Partition function of an Ising antiferromagnet on a wheel of 7 spokes

Spins σ = ±1 on sites a to h have H = −ΣJσσ′ over 14 bonds.
J = −1: ab, ad, ae, af, ag, bc, bh, cd, ef, fg, gh
J = −2: ac, ah, de
Bound ln Z at kT = 3.

Bounds are rounded outwards (lower ones down, upper ones up), and the gaps between them come from the printed numbers.

As a trial state, keep only the tree ac, ah, bh, cd, de, ef, fg. Correlations multiply along it, with t₁ = tanh(1/3) = 0.3215 and t₂ = tanh(2/3) = 0.5828, so the other bonds' J⟨σσ⟩ are: ab via h, −t₁t₂; ad via c, −t₁t₂; ae via cd, t₁t₂²; af via cde, −t₁²t₂²; ag via cdef, t₁³t₂²; bc via ha, t₁t₂²; gh via fedca, −t₁³t₂³. Gibbs–Bogoliubov adds (−2t₁t₂ + 2t₁t₂² − t₁²t₂² + t₁³t₂² − t₁³t₂³)/T to 8 ln 2 + 3 ln cosh(2/3) + 4 ln cosh(1/3), so ln Z ≥ 6.323. Retuning the tree's correlations gives 6.333, with cd moving most, to −0.22.

If a random tree contains each bond with probability ρ, then H is the mean of tree models with couplings J/ρ, and convexity bounds ln Z from above. With the two trees
ac, ae, ah, bc, de, fg, gh
ab, ad, af, ag, bh, cd, ef
equally likely, ln Z ≤ 8 ln 2 + (11/2) ln cosh(2/3) + (3/2) ln cosh(4/3) ≤ 7.748. Weighting all spanning trees by Π|J| makes ρ = |J| times the effective resistance: it runs from about 0.38 on ad to about 0.70 on de. The unrounded values give 7.673.

Any n sites can hold Σρ ≤ n − 1, and within that limit the best ρ evens out |J|/ρ. The densest part is the whole graph, with Σ|J| = 17 for seven tree bonds. So ln Z ≤ 8 ln 2 + 7 ln cosh(17/21) ≤ 7.625, whatever the signs.

Splitting Z by the relative signs of some spins merges them into one, which feels the sum of their fields. Each line bounds one branch's ln Z with its own best ρ, after any constant ΣJσσ′/T among the merged spins.
a = c: field −2b − 2d − e − f − g − 2h; −2/3 + 7 ln 2 + 6 ln cosh(5/6) ≤ 6.065
a = −c: field −e − f − g − 2h; 2/3 + 7 ln 2 + 5 ln cosh(2/3) + ln cosh(1/3) ≤ 6.611
a = c = h: field −3b − 2d − e − f − 2g; −4/3 + 6 ln 2 + ln cosh(1) + 4 ln cosh(5/6) ≤ 4.5122
a = c = −h: field −b − 2d − e − f; 6 ln 2 + 2 ln cosh(5/6) + ln cosh(2/3) + 2 ln cosh(1/3) ≤ 5.1019
a = −c = h: field −b − e − f − 2g; 6 ln 2 + 4 ln cosh(2/3) + ln cosh(1/3) ≤ 5.0434
a = −c = −h: field b − e − f; 4/3 + 6 ln 2 + ln cosh(2/3) + 2 ln cosh(1/2) + 2 ln cosh(1/3) ≤ 6.0491
a = c = h = e: field −3b − 4d − 2f − 2g; −5/3 + 5 ln 2 + ln cosh(4/3) + ln cosh(1) + 2 ln cosh(5/6) ≤ 3.5667
a = c = h = −e: field −3b − 2g; −1 + 5 ln 2 + ln cosh(1) + ln cosh(2/3) + ln cosh(1/3) ≤ 3.1616
a = c = −h = e: field −b − 4d − 2f; −1/3 + 5 ln 2 + ln cosh(4/3) + ln cosh(2/3) + 2 ln cosh(1/3) ≤ 4.1564
a = c = −h = −e: field −b; 1/3 + 5 ln 2 + 2 ln cosh(1/3) ≤ 3.9082
a = −c = h = e: field −b − 2d − 2f − 2g; −1/3 + 5 ln 2 + 2 ln cosh(5/6) + ln cosh(2/3) + ln cosh(1/3) ≤ 4.0209
a = −c = h = −e: field −b + 2d − 2g; 1/3 + 5 ln 2 + 2 ln cosh(2/3) + 2 ln cosh(1/3) ≤ 4.3232
a = −c = −h = e: field b − 2d − 2f; 1 + 5 ln 2 + 2 ln cosh(2/3) + 2 ln cosh(1/3) ≤ 4.9899
a = −c = −h = −e: field b + 2d; 5/3 + 5 ln 2 + ln cosh(2/3) + 2 ln cosh(1/3) ≤ 5.4490
The table sums Z over these branches and those of further splits, giving each its own retuned tree for the lower bound. The spins are picked greedily for the upper bound, in an untimed search. Gaps are relative to ln Z − 8 ln 2, which by enumeration is 0.950.
spins merged | ln Z ≥ | ln Z ≤ | gap | time
ac | 6.399 | 7.068 | 70% | 0.07 s
ach | 6.444 | 6.727 | 30% | 0.08 s
ache | 6.491 | 6.527 | 3.8% | 0.05 s
achef | 6.494 | 6.495 | 0.11% | 0.02 s

Of seven rings of 3 bonds, all are frustrated; of seven rings of 4 bonds, none is frustrated. Enumeration gives the levels −9 (×6), −7 (×16), −5 (×26), −3 (×48), … and ln Z = 6.495. Bethe's choice ρ = 1 gives 6.768, which the bounds already show to be too high. At other temperatures, without branching, ln Z is bounded as follows.
T | tree ≥ | exact | reweighted ≤
12 | 5.59 | 5.62 | 5.69
6 | 5.75 | 5.82 | 6.11
3/2 | 8.31 | 8.58 | 12.30
3/4 | 13.63 | 13.98 | 23.38